Ranking 5 shapes of H₅⁴⁺

Shape I: Sites 1–5 are fixed at (0,0,0), (0,1,1), (0,2,0), (1,1,0) and (2,1,1), in units of 2.2/√2.
Shape II: Sites 1–5 are fixed in the xy plane at (0,0), (0,1), (0,2), (1,2) and (2,2), in units of 2.2.
Shape III: Sites 1–5 are fixed in the xy plane at (0,1), (1,0), (2,1), (3,0) and (4,1), with x in units of 1.1 and y in units of 1.1√3.
Shape IV: Sites 1–5 are fixed at (0,2,0), (1,0,1), (1,1,0), (2,1,1) and (3,2,1), in units of 2.2/√2.
Shape V: Sites 1–5 are fixed in the xy plane at (0,2), (1,1), (1,3), (2,0) and (2,4), with x in units of 1.1 and y in units of 1.1√3.
Each site holds a proton. An electron in ℝ³ has H = −½Δ − Σ Zᵢ/rᵢ in atomic units, Zᵢ being the 5 charges and rᵢ its distances to them. How do I, II, III, IV and V rank by the ground energy E, and by E + U with the nuclear repulsion U?

Bounds are rounded outwards (lower ones down, upper ones up). Differences and the percentage come from the printed bounds.

First, each one's point group, its repulsion, and the upper bound from an atomic orbital exp(−Zᵢrᵢ) on the best site:
I (Cs): U = 6/2.2 + 2/√9.68 + 2/√14.52 is in [3.8949, 3.8950]. Site 4 feels the potential 4/2.2 ≈ 1.82, and gives E ≤ −2.24.
II (C₂v): U = 4/2.2 + 1/√9.68 + 2/4.4 + 2/√24.2 + 1/√38.72 is in [3.1614, 3.1615]. Site 2 feels the potential 2/2.2 + 1/3.11 + 1/4.92 ≈ 1.43, and gives E ≤ −1.89.
III (C₂v): U = 7/2.2 + 2/√14.52 + 1/4.4 is in [3.9339, 3.9340]. Site 3 feels the potential 4/2.2 ≈ 1.82, and gives E ≤ −2.24.
IV (C₁): U = 5/2.2 + 3/√14.52 + 1/4.4 + 1/√24.2 is in [3.4905, 3.4906]. Site 3 feels the potential 3/2.2 + 1/3.81 ≈ 1.63, and gives E ≤ −2.07.
V (C₂v): U = 4/2.2 + 1/√14.52 + 2/4.4 + 2/√33.88 + 1/√58.08 is in [3.0099, 3.0100]. Site 1 feels the potential 2/2.2 + 2/4.4 ≈ 1.36, and gives E ≤ −1.82.

By Lieb's monotonicity theorem, E can't fall if none of the 10 distances shrinks.
E(I) ≤ E(IV): sending I's sites 1–5 to IV's 1, 3, 2, 4, 5 stretches R₁₃ from 3.11 to 3.81, R₁₄ from 2.2 to 3.81, R₁₅ from 3.81 to 4.92, R₂₅ from 3.11 to 3.81 and R₃₅ from 3.81 to 4.4.
E(II) ≤ E(V): sending II's sites 1–5 to V's 4, 2, 1, 3, 5 stretches R₁₄ from 4.92 to 5.82, R₁₅ from 6.22 to 7.62, R₂₄ from 3.11 to 3.81 and R₂₅ from 4.92 to 5.82.
E(III) ≤ E(IV): going from one to the other stretches R₁₂ from 2.2 to 3.81, R₁₅ from 4.4 to 4.92, R₂₅ from 3.81 to 4.4 and R₃₅ from 2.2 to 3.81.
E(IV) ≤ E(II): sending IV's sites 1–5 to II's 1, 3, 2, 4, 5 stretches R₁₂ from 3.81 to 4.4, R₁₄ from 3.81 to 4.92, R₁₅ from 4.92 to 6.22, R₃₄ from 2.2 to 3.11 and R₃₅ from 3.81 to 4.92.

Write E = −k²/2. Relative to −½Δ + k²/2, each k/rᵢ has the eigenvalue 1/n on the nth shell of Sturmians (hydrogen orbitals with exponent k) about its site. Raising these to 1/(N+1) past shell N can only strengthen the attraction, and dropping them only weaken it, so finite matrices enclose E (Birman–Schwinger). The table has these enclosures, and how many of the 10 pairs they order.
N | I | II | III | IV | V | by E | by E+U | time
2 | [−2.94, −1.65] | [−2.85, −1.30] | [−2.95, −1.64] | [−2.89, −1.47] | [−2.84, −1.22] | 0 | 0 | 0.1 s
4 | [−2.51, −2.37] | [−2.18, −1.82] | [−2.50, −2.33] | [−2.34, −2.09] | [−2.13, −1.70] | 5 | 5 | 0.2 s
6 | [−2.483, −2.455] | [−2.099, −2.015] | [−2.468, −2.435] | [−2.293, −2.247] | [−2.02, −1.90] | 8 | 9 | 0.5 s
9 | [−2.4751, −2.4657] | [−2.081, −2.061] | [−2.460, −2.449] | [−2.282, −2.268] | [−1.996, −1.969] | 10 | 10 | 3.1 s

With the best bounds above, the differences in E are III − I in [0.005, 0.027], IV − III in [0.167, 0.192], II − IV in [0.187, 0.221] and V − II in [0.065, 0.112]. So I < III < IV < II < V. The widest enclosure is 5.7% of the least difference between I and V, 0.4697. Despite a smaller U, I binds the electron better than III. The differences in E + U are II − V in [0.039, 0.087], IV − II in [0.108, 0.143], I − IV in [0.197, 0.221] and III − I in [0.044, 0.066]. So V < II < IV < I < III.